Building a superpotential for a sum of two powers, one function at a time

In the continuum in three dimensions, H = −∇² + V(r) (ħ = 1, mass ½), with V(r) = r^(1/3) − 1/r. Bound the lowest level E with ℓ = 0 and with ℓ = 1 by factorizing H. Errors are relative to the kinetic energy.

Bounds are rounded outwards (lower ones down, upper ones up). Errors come from the printed numbers, unless stated otherwise.

For ℓ = 0 and any φ(r), let A = d/dr − 1/r + φ. On reduced radial functions H = A†A + L, where L = V + φ′ + 2φ/r − φ², so E ≥ inf L (Barta), as A†A ≥ 0. If the solution of Au = 0 has a finite norm and energy, it gives the upper bound ⟨L⟩. Maximizing inf L is a convex problem. Of 28 candidate terms, each step adds the one that does best and can be rounded and proved in interval arithmetic, with near ties going to the shorter formula. A few of the others, picked by rank, are compared with it, using unrounded and uncertified optima. The tables give each step's bounds, L at a few radii, and the time to round and prove the lower bound. Errors are measured from the middle of the node count's interval.

1. Alone, a constant leaves an error of 18%. Using 1/(5 + r) instead would make it 2.1 times as large, and using e^(−0.2r) instead would make it 2.4 times as large. With φ = 0.75, L = 0.5/r − 0.5625 + r^(1/3) ≥ 0.913, tightest at r ≈ 1.4. Here u = r exp(−0.75r).
2. Adding 1/(5 + r) removes 96% of the error. That gain would be 96% as large with e^(−0.5r), 91% with r e^(−0.04r²) and under 1% with 1/r. With φ = 1.37 − 4.129/(5 + r), L = 1.74/r − 1.8769 + r^(1/3) − 8.258/(r(5 + r)) + 11.31346/(5 + r) − 12.919641/(5 + r)² ≥ 1.013, tightest at r ≈ 0.86 and 3.5. Here u = r (5 + r)^(4.129) exp(−1.37r).
3. Adding r/(1 + r²) removes 81% of the error. That gain would be 93% as large with r/√(0.25 + r²), 54% with r e^(−4r²) and under 1% with 1/r. With φ = 1.3829 − 4.34/(5 + r) + 0.0366r/(1 + r²), L = 1.7658/r − 1.91241241 + r^(1/3) − 8.68/(r(5 + r)) + 12.003572/(5 + r) + 0.1098/(1 + r²) − 0.10122828r/(1 + r²) − 14.4956/(5 + r)² + 0.317688r/((5 + r)(1 + r²)) − 0.07453956r²/(1 + r²)² ≥ 1.01638, tightest at r ≈ 0.31, 1.3 and 3.4.

A validated node count gives 1.01715288 < E < 1.01715289, with a kinetic energy near 0.576.
step | lower | error | upper | error | L(0.2) | L(0.9) | L(1.7) | L(2.9) | L(5) | time
1 | 0.913 | 18% | 1.0260 | 1.5% | 2.522 | 0.959 | 0.925 | 1.036 | 1.247 | 8 ms
2 | 1.013 | 0.72% | 1.017179 | 0.0045% | 1.1654 | 1.0131 | 1.0159 | 1.0138 | 1.0181 | 30 ms
3 | 1.01638 | 0.13% | 1.0171540 | 0.00019% | 1.02264 | 1.01718 | 1.01684 | 1.01661 | 1.02063 | 80 ms

Refitting without one term multiplies the final unrounded error by 300 (a constant), 85 (1/(5 + r)) and 5.3 (r/(1 + r²)). At step 3 the dual optimum (uncertified), the lowest-energy distribution that these terms can't rule out, puts probabilities 0.0469, 0.6273 and 0.3258 at r ≈ 0.3212, 1.223 and 3.423. Its ⟨r⟩ ≈ 1.90 and ⟨V⟩ ≈ 0.440 compare with the true 1.88 and 0.441.

For ℓ = 1, L = V + φ′ + 4φ/r − φ².

1. Alone, a constant leaves an error of 17%. Using 1/(10 + r) instead would make it 1.7 times as large, and using e^(−0.1r) instead would make it 1.9 times as large. With φ = 0.6, L = 1.4/r − 0.36 + r^(1/3) ≥ 1.548, tightest at r ≈ 2.9. Here u = r² exp(−0.6r).
2. Adding e^(−0.2r) removes 97% of the error. That gain would be 99% as large with 1/(10 + r). With φ = 0.947 − 0.632e^(−0.2r), L = 2.788/r − 0.896809 + r^(1/3) − 2.528e^(−0.2r)/r + 1.323408e^(−0.2r) − 0.399424e^(−0.4r) ≥ 1.6173, tightest at r ≈ 1.9 and 4.6. Here u = r² exp(−0.947r − 3.16e^(−0.2r)).
3. Adding r e^(−0.01r²) removes 60% of the error. That gain would be 75% as large with r/(100 + r²). With φ = 1.11 − 0.805e^(−0.2r) − 0.02468r e^(−0.01r²), L = 3.44/r − 1.2321 + r^(1/3) − 0.1234e^(−0.01r²) + 0.0547896r e^(−0.01r²) + 0.0004936r²e^(−0.01r²) − 0.0006091024r²e^(−0.02r²) − 3.22e^(−0.2r)/r + 1.9481e^(−0.2r) − 0.0397348r e^(−0.01r(20 + r)) − 0.648025e^(−0.4r) ≥ 1.61843, tightest at r ≈ 1.9 and 4.4.

A validated node count gives 1.61917231 < E < 1.61917232, with a kinetic energy near 0.413.
step | lower | error | upper | error | L(0.9) | L(2.3) | L(3.6) | L(5.2) | L(8) | time
1 | 1.548 | 17% | 1.634 | 3.6% | 2.161 | 1.569 | 1.562 | 1.642 | 1.815 | 7 ms
2 | 1.6173 | 0.45% | 1.619207 | 0.0084% | 1.6470 | 1.6178 | 1.6180 | 1.6179 | 1.6388 | 30 ms
3 | 1.61843 | 0.18% | 1.6191754 | 0.00075% | 1.6391 | 1.61865 | 1.61864 | 1.61876 | 1.62157 | 70 ms

At step 3 the dual optimum (uncertified), the lowest-energy distribution that these terms can't rule out, puts probabilities 0.311, 0.680 and 0.009 at r ≈ 1.88, 4.45 and 12.1. Its ⟨r⟩ ≈ 3.72 and ⟨V⟩ ≈ 1.20 compare with the true 3.73 and 1.21.

These factorizations alone put the excitation energy between 0.6012 and 0.6028.